A sum of squares for a compass model in a field on an infinite chain with bonds up to third neighbours

Each site has a spin ½ with Pauli matrices X, Y, Z, and a string is a product of these. H is the sum of h over all shifts of the site numbers. Enclose the ground-state energy per site, e₀, for
  (a) h = −3Z₁Z₂ − Y₁Y₃ − X₁X₄ − X₁
  (b) h = −2Y₁Y₂ − X₁X₃ − 2Z₁Z₄ − Z₁

Bounds are rounded outwards (lower ones down, upper ones up). Unless stated otherwise, percentages come from the rounded numbers as printed.

(a) Giving each term its own lowest eigenvalue, e₀ ≥ −6. The aim is to write the energy as a constant plus squares A†A, whose means cannot be negative. H is unchanged by shifts. Average the ground state over them, and write ≃ between operators that then have equal means. In A†A, two strings with real coefficients leave a cross term only if they commute, and a relative factor i reverses that. Take
  A₁ = 10 − 4Z₁Z₂ − 5Z₂Z₃ − 3Y₂Y₄ − 2X₂X₅ − 2X₂ − iZ₂Y₄
    A₁†A₁ = 159 − 80Z₁Z₂ − 100Z₂Z₃ − 56Y₂Y₄ − 40X₂X₅ − 46X₂ + 40Z₁Z₃ + 8X₅ + 4Y₂Y₄X₅ ≃ 159 − 180Z₁Z₂ − 56Y₁Y₃ − 40X₁X₄ − 38X₁ + 40Z₁Z₃ + 4Y₁Y₃X₄
  A₂ = 5Z₁ − 4Z₃ − 2iY₁ + iY₃ − 2iY₁X₄
    A₂†A₂ = 50 − 40Z₁Z₃ − 20X₁ − 20X₁X₄ − 8X₃ − 4Y₁Y₃ + 8X₄ − 4Y₁Y₃X₄ ≃ 50 − 40Z₁Z₃ − 20X₁ − 20X₁X₄ − 4Y₁Y₃ − 4Y₁Y₃X₄
Let W = A₁†A₁ + A₂†A₂, and compare it with the energy term by term:
operator | coefficient in W | in 60h
Z₁Z₂ | −180 | −180
Y₁Y₃ | −56 − 4 = −60 | −60
X₁X₄ | −40 − 20 = −60 | −60
X₁ | −38 − 20 = −58 | −60
Z₁Z₃ | 40 − 40 = 0 | 0
Y₁Y₃X₄ | 4 − 4 = 0 | 0
1 | 159 + 50 = 209 | 0
So 60h ≃ W − 209 − 2X₁. As ⟨W⟩ ≥ 0 and no string's mean exceeds 1 in size, e₀ ≥ (−209 − 2)/60 = −211/60 ≥ −3.5167.

For an upper bound, take these blocks side by side (unnormalized, with Z = 1 on ↑), repeated every two sites:
  7|↑⟩ + |↓⟩ on site 1, with ⟨X₁⟩ = 7/25, ⟨Y₁⟩ = 0, ⟨Z₁⟩ = 24/25
  7|↑⟩ + |↓⟩ on site 2, with ⟨X₂⟩ = 7/25, ⟨Y₂⟩ = 0, ⟨Z₂⟩ = 24/25
A term's mean is the product of its parts' means in the blocks. The terms of h and of its shift by 1 give e₀ ≤ [−3·(24/25)·(24/25) − (7/25)·(7/25) − 7/25 − 3·(24/25)·(24/25) − (7/25)·(7/25) − 7/25]/2 = −3.1232.

Hence −3.5167 ≤ e₀ ≤ −3.1232, a gap of 13% of the trial energy's depth below the spectrum's mean (at 0). A ring of 12 sites gives −3.208 (uncertified). Of the unrounded lower bound's slack in that ring, in shares rounded to add up, the squares in turn hold 63%, 29%, and the leftover terms 8%.

(b) Term by term, e₀ ≥ −6. Average as before. Take
  A₁ = 9 − 5Z₁Z₄ − 2X₂X₄ − 3Y₃Y₄ − 2Y₄Y₅ − 3Z₄
    A₁² = 132 − 90Z₁Z₄ − 36X₂X₄ − 54Y₃Y₄ − 36Y₄Y₅ − 54Z₄ + 30Z₁ + 12Y₃Y₅ ≃ 132 − 90Z₁Z₄ − 36X₁X₃ − 90Y₁Y₂ − 24Z₁ + 12Y₁Y₃
  A₂ = 3 − 3X₁X₃ − 4Z₁ − 3iX₁Y₃
    A₂†A₂ = 43 − 18X₁X₃ − 24Z₁ − 18Z₃ − 24Y₁Y₃ ≃ 43 − 18X₁X₃ − 42Z₁ − 24Y₁Y₃
Let W = 2A₁² + A₂†A₂:
operator | in W | in 90h
Y₁Y₂ | 2·(−90) = −180 | −180
X₁X₃ | 2·(−36) − 18 = −90 | −90
Z₁Z₄ | 2·(−90) = −180 | −180
Z₁ | 2·(−24) − 42 = −90 | −90
Y₁Y₃ | 2·12 − 24 = 0 | 0
1 | 2·132 + 43 = 307 | 0
So 90h ≃ W − 307. As ⟨W⟩ ≥ 0, e₀ ≥ −307/90 ≥ −3.4112.

For an upper bound, start from the state with Z₁ = Z₂ = 1, repeated every two sites. With c = cos θ and s = sin θ, U = exp(iθG/2) has U†PU = cP + i·sPG if P anticommutes with G. Apply U, with all its repeats, in turn for
  G = X₁Y₂, c₁ = 40/41, s₁ = 9/41
  G = X₂Y₃, c₂ = 40/41, s₂ = 9/41
Only products of the fixed strings have nonzero means in the starting state, so ⟨Y₁Y₂⟩ = s₁c₂ = 360/1681, ⟨X₁X₃⟩ = c₁s₁c₂s₂ = 129600/2825761, ⟨Z₁Z₄⟩ = ⟨Z₂Z₅⟩ = c₁²c₂² = 2560000/2825761, ⟨Z₁⟩ = ⟨Z₂⟩ = c₁c₂ = 1600/1681, ⟨Y₂Y₃⟩ = c₁s₂ = 360/1681, ⟨X₂X₄⟩ = 0. The terms of h and of its shift by 1 give e₀ ≤ [−2·(360/1681) − 129600/2825761 − 2·(2560000/2825761) − 1600/1681 − 2·(360/1681) − 2·(2560000/2825761) − 1600/1681]/2 ≤ −3.2149.

Hence −3.4112 ≤ e₀ ≤ −3.2149, a gap of 6.1% of the trial energy's depth below the spectrum's mean (at 0). A ring of 12 sites gives −3.239. The squares hold 85%, 15%.